Interstitial ordering on the simple cubic lattice, with V₁, V₂, V₃, W₁ and W₂

The infinite simple cubic lattice consists of the integer points (x, y, z), with metric R² = x² + y² + z². Each site has an occupation n = 0 or 1, and H = Σ V nᵢnⱼ + Σ W nᵢnⱼnₖ, counting each pair once, with couplings labelled by symmetry class. The particles model guest atoms in the large cages of a perovskite framework, ignoring any lower symmetry of the host. W₁ acts on every image of the right triangle (0,0,0), (1,0,0), (0,1,0) (12 per site). W₂ acts on every image of the straight row (0,0,0), (1,0,0), (2,0,0) (3 per site).

class | R² | example | pairs per site
1 | 1 | (0,0,0) to (1,0,0) | 3
2 | 2 | (0,0,0) to (1,1,0) | 6
3 | 3 | (0,0,0) to (1,1,1) | 4

Bound the least energy per site E₀ at each filling θ from 0 to 1, for (V₁, V₂, V₃, W₁, W₂) = (5, 2, 2, 1, −1), (−12, 10, 4, 2, −1) and (10, 3, 1, −2, −1).

With spatial averages θ = ⟨n⟩, P = ⟨nᵢnⱼ⟩ and T = ⟨nᵢnⱼnₖ⟩, the energy per site is E = 3V₁P₁ + 6V₂P₂ + 4V₃P₃ + 12W₁T₁ + 3W₂T₂. An inequality that holds in every state of a small cluster can be averaged over all the cluster's symmetry images. That makes it a linear constraint on these moments in any configuration, periodic or not. Below, a, b, c, … are the values on a cluster's sites, in order, and brackets give the classes of their pairs. Coexisting domains of two structures attain the chord between their points (θ, E). Kanamori's method proves a chord to be E₀ by writing E minus the chord as a sum of nonnegative terms.

For (5, 2, 2, 1, −1), E = 15P₁ + 12P₂ + 8P₃ + 12T₁ − 3T₂. A search of periodic cells suggests these structures, with moments (θ, P₁, P₂, P₃, T₁, T₂):
I: the empty lattice; (0, 0, 0, 0, 0, 0); E = 0
II: particles only at (0,0,0), with periods (2,0,0), (0,2,0), (0,0,2) (8-site cell); (1/8, 0, 0, 0, 0, 0); E = 0
III: particles only where 2x + 2y + z ≡ 0 mod 4 (4-site cell); (1/4, 0, 1/12, 0, 0, 0); E = 1
IV: particles only at (0,0,0), (1,1,0), (1,0,1), with periods (2,0,0), (0,2,0), (0,0,2) (8-site cell); (3/8, 0, 1/4, 0, 0, 0); E = 3
V: particles only where x + y + z ≡ 0 mod 2 (2-site cell); (1/2, 0, 1/2, 0, 0, 0); E = 6
VI: vacancies only at (0,0,0), (1,1,0), (1,0,1), with periods (2,0,0), (0,2,0), (0,0,2) (8-site cell); (5/8, 1/4, 1/2, 1/4, 1/8, 1/4); E = 25/2
VII: vacancies only at (0,0,0), with periods (1,1,1), (1,−1,1), (−1,1,1) (4-site cell); (3/4, 1/2, 1/2, 3/4, 1/4, 1/2); E = 21
VIII: vacancies only at (0,0,0), with periods (2,0,0), (0,2,0), (0,0,2) (8-site cell); (7/8, 3/4, 3/4, 3/4, 5/8, 3/4); E = 63/2
IX: the full lattice; (1, 1, 1, 1, 1, 1); E = 44

On the straight row a (0,0,0), b (1,0,0), c (2,0,0) [ab, bc in class 1; abc in T₂], ⟨ab(1−c) + bc(1−a)⟩ = 2P₁ − 2T₂, so L₁ = P₁ − T₂ ≥ 0.
Chord I–II is exact, as E = 3L₁ + 12P₁ + 12P₂ + 8P₃ + 12T₁ ≥ 0.
On the cube a (0,0,0), b (1,0,0), c (0,1,0), d (1,1,0), e (0,0,1), f (1,0,1), g (0,1,1), k (1,1,1) [ab, ac, ae, bd, bf, cd, cg, dk, ef, eg, fk, gk in class 1; ad, af, ag, bc, be, bk, ce, ck, df, dg, ek, fg in 2; ak, bg, cf, de in 3], the integer N = a+b+c+d+e+f+g+k has ⟨N⟩ = 8θ and ⟨N²⟩ = 8θ + 24P₁ + 24P₂ + 8P₃, so (N−1)(N−2) ≥ 0 gives L₂ = 1 − 8θ + 12P₁ + 12P₂ + 4P₃ ≥ 0.
Chord II–III is exact, as E − (8θ − 1) = 3L₁ + L₂ + 4P₃ + 12T₁ ≥ 0.
On the sites of L₂, N = a+b+c+d+e+f+g+k has ⟨N⟩ = 8θ and ⟨N²⟩ = 8θ + 24P₁ + 24P₂ + 8P₃, so (N−2)(N−3) ≥ 0 gives L₃ = 3 − 16θ + 12P₁ + 12P₂ + 4P₃ ≥ 0.
Chord III–IV is exact, as E − (16θ − 3) = 3L₁ + L₃ + 4P₃ + 12T₁ ≥ 0.
On the octahedron a (0,0,0), b (0,1,0), c (1,1,0), d (0,0,1), e (1,0,1), f (1,1,1) [ab, ad, bc, cf, de, ef in 1; ac, ae, bd, bf, ce, df in 2; af, be, cd in 3], N = a+b+c+d+e+f has ⟨N⟩ = 6θ and ⟨N²⟩ = 6θ + 12P₁ + 12P₂ + 6P₃, so (N−2)(N−3) ≥ 0 gives L₄ = 1 − 4θ + 2P₁ + 2P₂ + P₃ ≥ 0.
Chord IV–V is exact, as E − (24θ − 6) = 3L₁ + 6L₄ + 2P₃ + 12T₁ ≥ 0.
On (0,0,0), (1,0,0) [in class 1], L₅ = ⟨(1−a)(1−b)⟩ = 1 − 2θ + P₁ ≥ 0.
On the square a (0,0,0), b (1,0,0), c (0,1,0), d (1,1,0), add these lines, whose means follow the arrows:
  a + b + c + d → 4θ
  −2(ab + ac + bd + cd) → −8P₁
  −2(ad + bc) → −4P₂
  3(abc + abd + acd + bcd) → 12T₁
Over 2⁴ states the least sum is 0, so L₆ = θ − 2P₁ − P₂ + 3T₁ ≥ 0.
On the sites of L₄, N = a+b+c+d+e+f has ⟨N⟩ = 6θ and ⟨N²⟩ = 6θ + 12P₁ + 12P₂ + 6P₃, so (N−3)(N−4) ≥ 0 gives L₇ = 2 − 6θ + 2P₁ + 2P₂ + P₃ ≥ 0.
Chord V–VI is exact, as E − (52θ − 20) = 3L₁ + 4L₅ + 4L₆ + 8L₇ ≥ 0.
On (0,0,0), (1,0,0), (0,1,0) [ab, ac in 1; bc in 2; abc in T₁], ⟨b(1−a)(1−c) + c(1−a)(1−b)⟩ = 2θ − 2P₁ − 2P₂ + 2T₁, so L₈ = θ − P₁ − P₂ + T₁ ≥ 0.
On the sites of L₂, N = a+b+c+d+e+f+g+k has ⟨N⟩ = 8θ and ⟨N²⟩ = 8θ + 24P₁ + 24P₂ + 8P₃, so (N−5)(N−6) ≥ 0 gives L₉ = 15 − 40θ + 12P₁ + 12P₂ + 4P₃ ≥ 0.
Chord VI–VII is exact, as E − (68θ − 30) = 3L₁ + 12L₈ + 2L₉ ≥ 0.
On the sites of L₂, N = a+b+c+d+e+f+g+k has ⟨N⟩ = 8θ and ⟨N²⟩ = 8θ + 24P₁ + 24P₂ + 8P₃, so (N−6)(N−7) ≥ 0 gives L₁₀ = 21 − 48θ + 12P₁ + 12P₂ + 4P₃ ≥ 0.
Chord VII–VIII is exact, as E − (84θ − 42) = 3L₁ + 12L₈ + 2L₁₀ ≥ 0.
On (0,0,0), (1,1,1) [in class 3], L₁₁ = ⟨(1−a)(1−b)⟩ = 1 − 2θ + P₃ ≥ 0.
On (0,0,0), (1,1,0) [in class 2], L₁₂ = ⟨(1−a)(1−b)⟩ = 1 − 2θ + P₂ ≥ 0.
Chord VIII–IX is exact, as E − (100θ − 56) = 3L₁ + 24L₅ + 12L₈ + 8L₁₁ + 24L₁₂ ≥ 0.

So at chemical potential μ the ground state has θ = 1/8 for 0 < μ < 8, θ = 1/4 for 8 < μ < 16, θ = 3/8 for 16 < μ < 24, θ = 1/2 for 24 < μ < 52, θ = 5/8 for 52 < μ < 68, θ = 3/4 for 68 < μ < 84 and θ = 7/8 for 84 < μ < 100. A linear program at fixed θ also bounds E₀, starting from the range that the one-site moment leaves each term alone (Fréchet's inequalities). The table gives its bound at the θ of II, III, IV, V, VI, VII and VIII as larger clusters are admitted, and the worst gap there, relative to the 31/8 by which V beats a random arrangement with the same θ, which has E = 79/8.

θ | 1/8 | 1/4 | 3/8 | 1/2 | 5/8 | 3/4 | 7/8 | gap
each term alone (Fréchet) | −3/8 | −3/4 | −9/8 | −3/2 | 55/8 | 73/4 | 249/8 | 194%
plus L on ≤ 3 sites | 0 | 0 | 0 | 0 | 8 | 19 | 63/2 | 155%
plus L on ≤ 4 sites | 0 | 0 | 0 | 0 | 17/2 | 19 | 63/2 | 155%
plus L on ≤ 6 sites | 0 | 0 | 3 | 6 | 25/2 | 19 | 63/2 | 52%
plus L on ≤ 8 sites | 0 | 1 | 3 | 6 | 25/2 | 21 | 63/2 | 0

For (−12, 10, 4, 2, −1), E = −36P₁ + 60P₂ + 16P₃ + 24T₁ − 3T₂. The candidates are:
I: θ = 0, E = 0
X: particles only at (0,0,0), with periods (1,0,0), (0,2,0), (0,0,2) (4-site cell); (1/4, 1/12, 0, 0, 0, 1/12); E = −13/4
XI: particles only where z ≡ 0 mod 2 (2-site cell); (1/2, 1/3, 1/6, 0, 1/6, 1/3); E = 1
XII: vacancies only at (0,0,0), with periods (1,0,0), (0,2,0), (0,0,2) (4-site cell); (3/4, 7/12, 1/2, 1/2, 5/12, 7/12); E = 101/4
VIII: θ = 7/8, E = 171/4
IX: θ = 1, E = 61

On (0,0,0), (1,0,0), (0,1,0) [bc in class 2; abc in T₁], L₁₃ = ⟨bc(1−a)⟩ = P₂ − T₁ ≥ 0.
On the tetrahedron a (0,0,0), b (1,0,0), c (0,1,0), d (0,0,1) [ab, ac, ad in class 1; abc, abd, acd in T₁], L₁₄ = ⟨abcd + a(1−b)(1−c)(1−d)⟩ = θ − 3P₁ + 3T₁ ≥ 0.
Chord I–X is exact, as E + 13θ = 3L₁ + 15L₁₃ + 13L₁₄ + 45P₂ + 16P₃ ≥ 0.
On the regular tetrahedron a (0,0,0), b (1,1,0), c (1,0,1), d (0,1,1) [all pairs in class 2], N = a+b+c+d has ⟨N⟩ = 4θ and ⟨N²⟩ = 4θ + 12P₂, so (N−1)(N−2) ≥ 0 gives L₁₅ = 1 − 4θ + 6P₂ ≥ 0.
Chord X–XI is exact, as E − (17θ − 15/2) = 3L₁ + 15L₁₃ + 13L₁₄ + (15/2)L₁₅ + 16P₃ ≥ 0.
On (0,0,0), (1,0,0), (0,1,0) [ab, ac in class 1; abc in T₁], L₁₆ = ⟨a(1−b)(1−c)⟩ = θ − 2P₁ + T₁ ≥ 0.
On the sites of L₁₅, N = a+b+c+d has ⟨N⟩ = 4θ and ⟨N²⟩ = 4θ + 12P₂, so (N−2)(N−3) ≥ 0 gives L₁₇ = 3 − 8θ + 6P₂ ≥ 0.
On a (0,0,0), b (1,0,0), c (0,1,0), d (0,0,1), e (1,1,1), add:
  −(b + c + d) − 3e → −6θ
  −(ab + ac + ad) → −3P₁
  be + ce + de → 3P₂
  ae → P₃
  abc + abd + acd → 3T₁
Over 2⁵ states the least sum is −3, so L₁₈ = 3 − 6θ − 3P₁ + 3P₂ + P₃ + 3T₁ ≥ 0.
Chord XI–XII is exact, as E − (97θ − 95/2) = 3L₁ + 13L₁₁ + 15L₁₆ + (17/2)L₁₇ + 3L₁₈ ≥ 0.
Chord XII–VIII is exact, as E − (140θ − 319/4) = 3L₁ + (3/4)L₁₀ + 13L₁₁ + 51L₁₂ + 24L₁₆ ≥ 0.
Chord VIII–IX is exact, as E − (146θ − 85) = 3L₁ + 9L₈ + 16L₁₁ + 69L₁₂ + 15L₁₆ ≥ 0.
So θ = 1/4 for −13 < μ < 17, θ = 1/2 for 17 < μ < 97, θ = 3/4 for 97 < μ < 140 and θ = 7/8 for 140 < μ < 146. At θ = 1/2 the linear program's bound, with Fréchet's inequalities always kept, drops from 1 to 1/2 without L₁. No other single L matters there.

For (10, 3, 1, −2, −1), E = 30P₁ + 18P₂ + 4P₃ − 24T₁ − 3T₂. The candidates are:
I: θ = 0, E = 0
II: θ = 1/8, E = 0
XIII: particles only at (0,0,0), with periods (1,1,1), (1,−1,1), (−1,1,1) (4-site cell); (1/4, 0, 0, 1/4, 0, 0); E = 1
XI: θ = 1/2, E = 8
IX: θ = 1, E = 25

On the sites of L₁₆, ⟨ab(1−c) + ac(1−b)⟩ = 2P₁ − 2T₁, so L₁₉ = P₁ − T₁ ≥ 0.
Chord I–II is exact, as E = 3L₁ + 18L₁₃ + 6L₁₉ + 21P₁ + 4P₃ ≥ 0.
On the cube a (0,0,0), b (1,0,0), c (0,1,0), d (1,1,0), e (0,0,1), f (1,0,1), g (0,1,1), k (1,1,1), add:
  −4(a + b + c + d + e + f + g + k) → −32θ
  4(ab + ac + ae + bd + bf + cd + cg + dk + ef + eg + fk + gk) → 48P₁
  4(ad + af + ag + bc + be + bk + ce + ck + df + dg + ek + fg) → 48P₂
  4(ak + bg + cf + de) → 16P₃
  −3(abc + abd + abe + abf + acd + ace + acg + aef + aeg + bcd + bdf + bdk + bef + bfk + cdg + cdk + ceg + cgk + dfk + dgk + efg + efk + egk + fgk) → −72T₁
Over 2⁸ states the least sum is −4, so L₂₀ = 1 − 8θ + 12P₁ + 12P₂ + 4P₃ − 18T₁ ≥ 0.
Chord II–XIII is exact, as E − (8θ − 1) = 3L₁ + (5/6)L₂ + 6L₁₃ + 15L₁₉ + (1/6)L₂₀ ≥ 0.
On the sites of L₂₀, add:
  −8(a + b + c + d + e + f + g + k) → −64θ
  5(ab + ac + ae + bd + bf + cd + cg + dk + ef + eg + fk + gk) → 60P₁
  4(ad + af + ag + bc + be + bk + ce + ck + df + dg + ek + fg) → 48P₂
  4(ak + bg + cf + de) → 16P₃
  −2(abc + abd + abe + abf + acd + ace + acg + aef + aeg + bcd + bdf + bdk + bef + bfk + cdg + cdk + ceg + cgk + dfk + dgk + efg + efk + egk + fgk) → −48T₁
Over 2⁸ states the least sum is −12, so L₂₁ = 3 − 16θ + 15P₁ + 12P₂ + 4P₃ − 12T₁ ≥ 0.
On the sites of L₂₀, add:
  −8(a + b + c + d + e + f + g + k) → −64θ
  7(ab + ac + ae + bd + bf + cd + cg + dk + ef + eg + fk + gk) → 84P₁
  4(ad + af + ag + bc + be + bk + ce + ck + df + dg + ek + fg) → 48P₂
  4(ak + bg + cf + de) → 16P₃
  −4(abc + abd + abe + abf + acd + ace + acg + aef + aeg + bcd + bdf + bdk + bef + bfk + cdg + cdk + ceg + cgk + dfk + dgk + efg + efk + egk + fgk) → −96T₁
Over 2⁸ states the least sum is −12, so L₂₂ = 3 − 16θ + 21P₁ + 12P₂ + 4P₃ − 24T₁ ≥ 0.
On a cluster of 8 sites, optimized weights (not listed), checked on all 2⁸ states, give L₂₃ = 6 − 26θ + 24P₁ + 15P₂ + 2P₃ − 21T₁ ≥ 0.
Chord XIII–XI is exact, as E − (28θ − 6) = 3L₁ + (1/2)L₂₁ + (1/6)L₂₂ + (2/3)L₂₃ ≥ 0.
On the tetrahedron a (0,0,0), b (1,0,0), c (0,1,0), d (0,0,1) [ab, ac, ad in 1; bc, bd, cd in 2; abc, abd, acd in T₁], L₂₄ = ⟨bcd(1−a) + (1−a)(1−b)(1−c)(1−d)⟩ = 1 − 4θ + 3P₁ + 3P₂ − 3T₁ ≥ 0.
Chord XI–IX is exact, as E − (34θ − 9) = 3L₁ + 2L₁₁ + L₂₃ + L₂₄ ≥ 0.
So θ = 1/8 for 0 < μ < 8, θ = 1/4 for 8 < μ < 28 and θ = 1/2 for 28 < μ < 34. At θ = 1/4 the linear program's bound drops from 1 to 1/4 without L₁. No other single L matters there.

The searches whose results were kept took 2 s.